Consistent marginals for the spin-(3/2, ½) XXZ chain with single-ion anisotropy

Each cell n ∈ ℤ has spins aₙ and bₙ of lengths 3/2 and ½ (ħ = 1), and

H = Σₙ [−(aˣₙbˣₙ + aʸₙbʸₙ) − (bˣₙaˣₙ₊₁ + bʸₙaʸₙ₊₁) + 0.5 [aᶻₙbᶻₙ + bᶻₙaᶻₙ₊₁ + (aᶻₙ)²]].

Bound the ground-state energy per cell, e, by requiring a cluster's density matrix to look translation invariant.

Gaps and percentages come from the printed, rounded numbers, unless stated otherwise.

On the consecutive sites a₁, b₁, a₂, b₂, a₃ (written a₁…a₃), sharing each term equally among its copies gives

K = −(1/2) (aˣ₁bˣ₁ + aʸ₁bʸ₁ + aˣ₂bˣ₂ + aʸ₂bʸ₂ + bˣ₁aˣ₂ + bʸ₁aʸ₂ + bˣ₂aˣ₃ + bʸ₂aʸ₃) + (1/4) (aᶻ₁bᶻ₁ + aᶻ₂bᶻ₂ + bᶻ₁aᶻ₂ + bᶻ₂aᶻ₃) + (1/6) [(aᶻ₁)² + (aᶻ₂)² + (aᶻ₃)²],

whose translates add up to H. The lowest sectors of K begin at −1.59104 for total Sᶻ = ±½ (46 states), −1.421 for ±3/2 (38) and −1.094 for ±5/2 (25). So e ≥ −1.5911 (bounds are verified and rounded outwards). Averaged over translations, the true state has the same reduced density matrix (marginal) on a₁b₁a₂ and a₂b₂a₃, and minimizing ⟨K⟩ under that condition raises the bound to −1.5711. To see what matters, each row below requires one more operator to have the same mean on all its copies in the cluster. Each was picked for its gain and simplicity, from up to 13 tried at that step. Any last rows that gained almost nothing are left out.

operator | copies' means in the previous optimal density matrix | e ≥ | part of the full gain so far | lost if only this row is dropped (from unrounded values)
(aᶻₙ)² | 0.36, 0.49, 0.36 | −1.5811 | 50% | 82%
aˣₙbˣₙ + aʸₙbʸₙ | 0.87, 0.79 | −1.5731 | 90% | 7%
bˣₙaˣₙ₊₁ + bʸₙaʸₙ₊₁ | 0.815, 0.840 | −1.5717 | 97% | 7%

The multipliers of these conditions add terms that cancel between translates. Rounded, they give the certificate

K′ = −0.4 (aˣ₁bˣ₁ + aʸ₁bʸ₁) − 0.6 (aˣ₂bˣ₂ + aʸ₂bʸ₂) − 0.6 (bˣ₁aˣ₂ + bʸ₁aʸ₂) − 0.4 (bˣ₂aˣ₃ + bʸ₂aʸ₃) + 0.25 aᶻ₁bᶻ₁ + 0.25 aᶻ₂bᶻ₂ + 0.25 bᶻ₁aᶻ₂ + 0.25 bᶻ₂aᶻ₃ + 0.05 (aᶻ₁)² + 0.4 (aᶻ₂)² + 0.05 (aᶻ₃)².

The lowest sectors of K′ begin at −1.572304 for total Sᶻ = ±½, −1.483 for ±3/2 and −1.298 for ±5/2. So e ≥ −1.5724. The last row's −1.5717 uses the multipliers before rounding, and the full −1.5711 uses all the conditions, in separate certificates.

On b₁…b₄, equal shares give −1.6231, and equal marginals on b₁…b₃ and b₂…b₄ give −1.5560.

operator | copies' means in the previous optimal density matrix | e ≥ | part of the full gain so far | lost if only this row is dropped (from unrounded values)
aˣₙbˣₙ + aʸₙbʸₙ | 0.78, 0.82, 0.95 | −1.5950 | 42% | 16%
bˣₙaˣₙ₊₁ + bʸₙaʸₙ₊₁ | 0.94, 0.77, 0.79 | −1.5636 | 89% | 16%
(aᶻₙ)² | 0.411, 0.483, 0.411 | −1.5603 | 94% | 7%
aᶻₙbᶻₙ | −0.128, −0.123, −0.151 | −1.5586 | 96% | 2%
bᶻₙaᶻₙ₊₁ | −0.147, −0.124, −0.128 | −1.5574 | 98% | 2%

Rounded, the multipliers of these conditions give

K″ = −0.45 (aˣ₂bˣ₂ + aʸ₂bʸ₂) − 0.5 (aˣ₃bˣ₃ + aʸ₃bʸ₃) − 0.05 (aˣ₄bˣ₄ + aʸ₄bʸ₄) − 0.05 (bˣ₁aˣ₂ + bʸ₁aʸ₂) − 0.5 (bˣ₂aˣ₃ + bʸ₂aʸ₃) − 0.45 (bˣ₃aˣ₄ + bʸ₃aʸ₄) + 0.15 aᶻ₂bᶻ₂ + 0.3 aᶻ₃bᶻ₃ + 0.05 aᶻ₄bᶻ₄ + 0.05 bᶻ₁aᶻ₂ + 0.3 bᶻ₂aᶻ₃ + 0.15 bᶻ₃aᶻ₄ + 0.1 (aᶻ₂)² + 0.3 (aᶻ₃)² + 0.1 (aᶻ₄)².

The lowest sectors of K″ begin at −1.5577 for total Sᶻ = ±½, −1.495 for ±3/2 and −1.324 for ±5/2. So e ≥ −1.5577. The last row's −1.5574 uses the multipliers before rounding, and the full −1.5560 uses all the conditions, in separate certificates.

Matrix-product states of bond dimension χ give e ≤ −1.497 (χ = 2), −1.519 (χ = 4) and −1.523 (χ = 8 to 32). The best product state found has −1.198, so the correlation energy is about 0.325. The table's three lower bounds impose no condition, equal means for the terms of H, and equal marginals. The gap from the third to −1.523 is given relative to the correlation energy.

best cluster tried of each length | states | no condition | terms of H | marginals | gap | time
a₁b₁a₂ | 32 | −1.634 | −1.634 | −1.634 | 34% | 0.03 s
a₁…b₂ | 64 | −1.696 | −1.634 | −1.634 | 34% | 0.05 s
a₁…a₃ | 256 | −1.5911 | −1.5717 | −1.5711 | 15% | 0.1 s
a₁…b₃ | 512 | −1.627 | −1.571 | −1.571 | 15% | 0.3 s
b₁…b₄ | 1024 | −1.6231 | −1.5574 | −1.5560 | 10% | 3 s

Hence −1.5560 ≤ e ≤ −1.523. The lower bound comes from the marginals on b₁…b₄, by a separate certificate that is not printed. On b₁…b₄, operators outside H close 4% of the gap left at −1.5574.

uncertified mean | optimum on 5 spins | on 7 | trial state
aˣₙbˣₙ + aʸₙbʸₙ | 0.828 | 0.824 | 0.812
bˣₙaˣₙ₊₁ + bʸₙaʸₙ₊₁ | 0.828 | 0.824 | 0.812
aᶻₙbᶻₙ | −0.127 | −0.126 | −0.125
bᶻₙaᶻₙ₊₁ | −0.127 | −0.126 | −0.125
(aᶻₙ)² | 0.424 | 0.436 | 0.449

The optimum has entropy 1.00 bits on a₁…a₃ but 1.64 on a₁b₁a₂, a drop that no translation-invariant state can have. On b₁…b₄ the drop is 0.69 bits.

With coefficient g on O = (aᶻₙ)², equal marginals within a₁…b₃ and freshly optimized trial states with χ ≤ 16 give:

g | e ≥ | e ≤ | product state | gap | ⟨O⟩ at the optimum | in the trial state
0.25 | −1.685 | −1.645 | −1.333 | 13% | 0.499 | 0.538
0.5 | −1.571 | −1.523 | −1.198 | 15% | 0.422 | 0.449
0.75 | −1.472 | −1.418 | −1.083 | 16% | 0.375 | 0.394
1 | −1.382 | −1.324 | −0.982 | 17% | 0.345 | 0.358
1.5 | −1.219 | −1.157 | −0.804 | 18% | 0.310 | 0.317